One electron on the bare nuclei of C₅H₄ClN (SMILES Clc1ccccn1)

The 11 nuclei of C₅H₄ClN are fixed by this idealized Z-matrix, in bohr and degrees:
Cl1
C2 Cl1 3.25
C3 C2 2.6 Cl1 121
C4 C3 2.65 C2 118 Cl1 180
C5 C4 2.65 C3 119 C2 0
C6 C5 2.6 C4 118 C3 0
N7 C6 2.55 C5 124 C4 0
H8 C3 2.05 C2 121 Cl1 0
H9 C4 2.05 C3 120 C2 180
H10 C5 2.05 C4 121 C3 180
H11 C6 2.05 C5 121 C4 180
One nonrelativistic electron in ℝ³ has H = −½Δ − Σ Zᵢ/rᵢ in atomic units. We enclose the deepest levels of this ion, C₅H₄ClN⁵⁷⁺.

Bounds are rounded outwards (lower ones down, upper ones up). Percentages come from the printed numbers.

Near a nucleus Z, the other 10 attract by Φ + U₁ + U₂ + …, where the multipole Uₗ has the angular mean square (Mₗrˡ)²/(2l+1), so M₁ is the field. Its 1s level should be near e = −Z²/2 − Φ. Distances are shown rounded, but all sums use them unrounded.
Cl1: Φ = 6/3.25 + 6/5.10 + 6/7.53 + 6/8.40 + 6/7.27 + 7/4.90 + 1/5.43 + 1/9.18 + 1/10.4 + 1/8.78 ≈ 7.290, so e ≈ −151.790. The fields, 0.57 from C2, 0.29 from N7, 0.23 from C3, 0.11 from C6 and 6 more, combine to M₁ = 1.38; M₂ = 0.287 and M₃ = 0.067.

Cutting space into disjoint balls and their exterior, with Neumann conditions, lowers every level. For a nucleus alone in a ball of radius d, the slopes of hydrogen's regular s and p solutions at Zd give floors, in units of Z²: Cl (d = 0.9) has its first two levels above −0.501×289 and −0.126×289; N (d = 0.7) has no level under −0.508×49; C (d = 0.7) has no level under −0.522×36; H (d = 0.6) has no level under −2.557. In Cl1's ball the others attract by at most Σ Z/(distance − 0.9) ≈ 6/2.35 + 6/4.20 + 6/6.63 + 6/7.50 + 6/6.37 + 7/3.997 + 1/4.53 + 1/8.28 + 1/9.55 + 1/7.88, which rounds up to 9.0. The exterior's potential is harmonic, so it is lowest on some ball's surface. For each ball, here are that attraction, the floors under its first two levels, and the floor under the potential on its surface.
ball | others | first | second | surface
Cl1 | 9.0 | −153.8 | −45.5 | −27.9
C2 | 19.1 | −37.9 | – | −27.7
C3 | 16.2 | −35.0 | – | −24.8
C4 | 14.9 | −33.7 | – | −23.5
C5 | 14.7 | −33.5 | – | −23.3
C6 | 15.5 | −34.3 | – | −24.1
N7 | 15.8 | −40.7 | – | −25.8
H8 (the worst H) | 14.8 | −17.4 | – | −16.5
So at most one level lies under ρ = −45.5, set by Cl1's second level, and the ground energy is at least −153.8, against −1682 for the united atom. The balls tried give no ρ a full hartree above the 1s levels of C and N, so those aren't enclosed.

With that count, Temple's lower bound lies about σ²/(−45.5 − e) under the energy of a trial function with variance σ². A plain 1s has σ² ≈ M₁²/Z² + 9M₂²/2Z⁴ + 45M₃²/Z⁶. The factor 1 + Σ Uₗ(1/(lZ²) + r/((l+1)Z)), over l ≤ L, cancels those multipoles and gains about 9M₁²/4Z⁴ + 15M₂²/2Z⁶ + 525M₃²/8Z⁸.
Cl1: σ² ≈ 1.38²/289 + 0.287²/18560 + 0.067²/536390 ≈ 0.0066, and with every remainder bounded it is at most 0.0067, costing 0.0067/106 = 6.3×10⁻⁵. Polarizing gains 5.1×10⁻⁵ + 2.6×10⁻⁸ + 4.2×10⁻¹¹, and leaves σ² ≤ 4.9×10⁻⁶, 2.9×10⁻⁸, 1.9×10⁻⁸ for L = 1, 2, 3.

Temple's and Ritz's bounds take 0.1 s of interval arithmetic. The table has the level's enclosure without polarization, its widths before rounding as L grows, and the best enclosure.
level | near | L=0 | widths at L=1, 2, 3 | best | width/Φ
1 | Cl1 | [−151.789878, −151.789814] | 5×10⁻⁸, 3×10⁻¹⁰, 2×10⁻¹⁰ | [−151.789866100, −151.789866099] | 1×10⁻⁸%

To more digits Cl1's e is in [−151.7898148, −151.7898147], so level 1 lies between 5.12×10⁻⁵ and 5.14×10⁻⁵ below it. The balls' −153.8 was 1.3% too low.